Consistent marginals for the spin-(5/2, ½, ½) Heisenberg strip of corner-sharing triangles with pendant spins

Each cell n ∈ ℤ has spins aₙ, bₙ and cₙ of lengths 5/2, ½ and ½ (ħ = 1), and

H = Σₙ [aₙ·bₙ + bₙ·aₙ₊₁ + aₙ·aₙ₊₁ − bₙ·cₙ].

Bound the ground-state energy per cell, e, by requiring a cluster's density matrix to look translation invariant.

Gaps and percentages come from the printed, rounded numbers. A tiny safety margin can put a bound just below a level that is a round number.

On the consecutive sites a₁, b₁, c₁, a₂, b₂, c₂ (written a₁…c₂), sharing each term equally among its copies gives

K = (1/2) (a₁·b₁ + a₂·b₂) + b₁·a₂ + a₁·a₂ − (1/2) (b₁·c₁ + b₂·c₂),

whose translates add up to H. The lowest sectors of K begin at −9.631 for total spin 0 (6 multiplets), −9.916 for 1 (14) and −10.059 for 2 (16). So e ≥ −10.059 (bounds are verified and rounded outwards). Averaged over translations, the true state has the same reduced density matrix (marginal) on a₁b₁c₁ and a₂b₂c₂, and minimizing ⟨K⟩ under that condition raises the bound to −9. To see what matters, each row below requires one more operator to have the same mean on all its copies in the cluster. Each was picked for its gain and simplicity, from up to 13 tried at that step.

operator | copies' means in the previous optimal density matrix | e ≥ | part of the full gain so far
aₙ·bₙ | 1.25, −1.34 | −9 | 100%

The multipliers of these conditions add terms that cancel between translates. Rounded, they give the certificate

K′ = a₁·b₁ + b₁·a₂ + a₁·a₂ − 0.5 b₁·c₁ − 0.5 b₂·c₂.

The lowest sectors of K′ begin at −9.00000 for total spin 0, −9.00000 for 1 and −9 for 2. So e ≥ −9.00001. The last row's −9 was confirmed in exact arithmetic, in a separate certificate.

Matrix-product states of bond dimension χ give e ≤ −7.403 (χ = 2), −7.583 (χ = 4), −7.641 (χ = 8), −7.654 (χ = 16) and −7.662 (χ = 32). The best product state found has −6.625, so the correlation energy is about 1.037. The table's three lower bounds impose no condition, equal means for the terms of H, and equal marginals. The gap from the third to −7.662 is given relative to the correlation energy.

best cluster tried of each length | states | no condition | terms of H | marginals | gap | time
a₁…a₂ | 144 | −9 | −9 | −9 | 129% | 0.2 s
a₁…b₂ | 288 | −10.051 | −9 | −9 | 129% | 0.2 s
a₁…c₂ | 576 | −10.059 | −9 | −9 | 129% | 0.3 s
a₁…a₃ | 3456 | −8.220 | −7.995 | −7.974 | 30% | 1 s
a₁…b₃ | 6912 | −8.871 | −7.995 | −7.970 | 30% | 3 s
a₁…c₃ | 13824 | −8.874 | −7.995 | −7.955 | 28% | 14 s

Hence −7.955 ≤ e ≤ −7.662. The lower bound comes from the marginals on a₁…c₃, by a separate certificate that is not printed. On a₁…c₃, operators outside H close 12% of the gap left at −7.995.

uncertified mean | optimum on 6 spins | on 9 | trial state
aₙ·bₙ | −0.00002 | −0.170 | −0.240
bₙ·aₙ₊₁ | −0.00002 | −0.267 | −0.238
aₙ·aₙ₊₁ | −8.750 | −7.277 | −6.943
bₙ·cₙ | 0.250 | 0.240 | 0.241

The optimum has entropy 2.89 bits on a₁…c₂ but 4.17 on a₁b₁c₁, a drop that no translation-invariant state can have. On a₁…c₃ the drop is 0.68 bits.

With coefficient g on O = bₙ·cₙ, equal marginals within a₁…c₃ and freshly optimized trial states with χ ≤ 16 give:

g | e ≥ | e ≤ | product state | gap | ⟨O⟩ at the optimum | in the trial state
−0.25 | −7.779 | −7.482 | −6.438 | 28% | 0.213 | 0.215
−0.5 | −7.836 | −7.536 | −6.500 | 29% | 0.234 | 0.233
−1 | −7.955 | −7.654 | −6.625 | 29% | 0.240 | 0.238
−1.5 | −8.075 | −7.774 | −6.750 | 29% | 0.242 | 0.241
−2 | −8.197 | −7.896 | −6.875 | 29% | 0.244 | 0.245